A spin-5 Bose gas with collision energies 2, 0, 3, 3, 6, 5: bounds for all particle numbers

N bosons of spin f = 5 share one spatial mode, so each has 11 states. With n_F the number of pairs of total spin F = 0, 2, 4, 6, 8, 10,
H = 2 n₀ + 3 n₄ + 3 n₆ + 6 n₈ + 5 n₁₀.
Bound the ground-state energy E_N for every N, and the energy per pair e = lim 2E_N/N².

Bounds are rounded outwards (lower ones down, upper ones up), and the certificate's constant and x_F terms down. Gaps and percentages come from the printed numbers.

The energy per pair is linear in the fractions x_F of pairs with each F, and any condensate bounds it from above. In one Zeeman state the x_F are squared Clebsch–Gordan coefficients, and the energies are about 5 for |5⟩, 5.474 for |4⟩, 4.594 for |3⟩, 4.355 for |2⟩, 3.732 for |1⟩ and 3.788 for |0⟩. The lowest has x = (0, 25/143, 20/143, 28/187, 504/2717, 1470/4199). Among all superpositions of two Zeeman states, the following have the two lowest interior minima. The state √p |5⟩ + √(1 − p) |−5⟩ has 5 p² + 5 (1 − p)² + (10500/4199) p(1 − p), which is 26245/8398 ≤ 3.1252 at p = 1/2. The state √p |1⟩ + √(1 − p) |−1⟩ has at most 3.73219 p² + 3.73219 (1 − p)² + 6.49961 p(1 − p), which is at most 3.4910 at p = 1/2. A search over all 11 amplitudes finds nothing below the best of these, so e ≤ 3.1252, with x ≈ (0.091, 0.262, 0.126, 0.020, 0.001, 0.500).

For k = 1, …, 10, the rank-k multipole's square, N + 2 Σ R_k(F) n_F with the 6j symbol R_k(F) = 11{5 5 F; 5 5 k}, isn't negative. So G_k = Σ R_k(F) x_F ≥ −1/(N − 1), which tends to 0. Minimizing over the x_F under such conditions bounds e from below. Start from e ≥ 0 at x₂ = 1, and each time impose the violated one that gains most. Only the closest runners-up are named, and bounds come from the unrounded minima.
1. G₁ = (−30 x₀ − 27 x₂ − 20 x₄ − 9 x₆ + 6 x₈ + 25 x₁₀)/30 is −0.9 there. Imposing G₁ ≥ 0 gives e ≥ 2.5961, at x₂ = 25/52 and x₁₀ = 27/52. In its place, G₃ (which was −0.45) would give 1.6296, G₈ (which was −0.45) would give 0.6170 and G₆ (which was −0.38) would give 0.5528.
2. G₈ = (41990 x₀ − 18734 x₂ + 6460 x₄ + 14611 x₆ + 2001 x₈ + 25 x₁₀)/41990 is −0.214 there. Imposing G₈ ≥ 0 gives e ≥ 2.9291, at x₀ ≈ 0.1455, x₂ ≈ 0.3269 and x₁₀ ≈ 0.5276. In its place, G₆ (which was −0.17) would give 2.8809 and G₃ (which was −0.046) would give 2.6998.
3. G₅ = (−156 x₀ + 22 x₂ + 40 x₄ − 59 x₆ + 66 x₈ + 9 x₁₀)/156 is −0.0690 there. Imposing G₅ ≥ 0 gives e ≥ 3.1167, at x₀ ≈ 0.0993, x₂ ≈ 0.2666, x₄ ≈ 0.1261 and x₁₀ ≈ 0.5080. In its place, G₉ (which was −0.11) would give 2.9842.
4. G₃ = (−2730 x₀ − 1232 x₂ + 805 x₄ + 1036 x₆ − 924 x₈ + 900 x₁₀)/2730 is −0.015 there. Imposing G₃ ≥ 0 gives e ≥ 3.1217, at x₀ ≈ 0.091, x₂ ≈ 0.263, x₄ ≈ 0.126, x₆ ≈ 0.019 and x₁₀ ≈ 0.501. In its place, G₇ (which was −0.014) would give 3.1217.
All 10 now hold. As Σ x_F = 1,
2 x₀ + 3 x₄ + 3 x₆ + 6 x₈ + 5 x₁₀ ≥ 3.12172 + 1.9666 G₁ + 3.3958 G₈ + 2.2192 G₅ + 0.3318 G₃ + 1.49654 x₈,
so for every N, 3.12172 N(N − 1) − 7.9134 N ≤ 2E_N ≤ (26245/8398) N(N − 1). This certificate is rounded.

Unrounded, the best condensate has, for k ≤ 8, G₁ = 0, G₂ ≈ 0.58, G₃ = 0, G₄ ≈ 0.15, G₅ = 0, G₆ ≈ 0.017, G₇ = 0, G₈ ≈ 0.00060. With its energy rounded up to 3.1252, the excess of 0.00348 over 3.12172 comes from the certificate's terms (multiplier times value in the unrounded state), led by 3.3958·0.000595 for G₈ (58%) and 1.49654·0.000920 for x₈ (40%). The other 2% is rounding.

Any q of the bosons have at least the q-particle ground energy, so that energy per pair also bounds e. It can be taken for the plain H, or after subtracting the best multiples of the G_k.
q | levels | e ≥, plain | e ≥, with G_k | gap | time
2 | 6 | 0.0000 | 3.1217 | 0.34% | <1 ms
3 | 18 | 2.0605 | 3.1217 | 0.34% | 0.2 s
4 | 55 | 2.0605 | 3.1218 | 0.33% | 0.4 s
6 | 338 | 2.5375 | 3.1224 | 0.27% | 1 s
Gaps are shares of 25/6 − 3.1252, the gain over the mean pair energy. So 3.1224 ≤ e ≤ 3.1252, with the lower bound from the row q = 6, whose own certificate isn't printed. With the energy capped at that upper bound, the linear program proves that the optimal condensate has 0.085 ≤ x₀ and a spin per boson, √(30 G₁), of at most 0.23.

At finite N, the bounds on E_N are:
N | ≥ (same certificate) | ≥ (linear program at this N) | ≤ (diagonalization) | ≤ (condensate)
5 | 11.4 | 19.1 | 25.2 | 31.3
6 | 23.0 | 31.8 | 38.1 | 46.9
8 | 55.7 | 65.9 | 75.7 | 87.6
9 | 76.7 | 87.5 | 100.6 | 112.6
12 | 158.5 | 170.1 | 188.7 | 206.3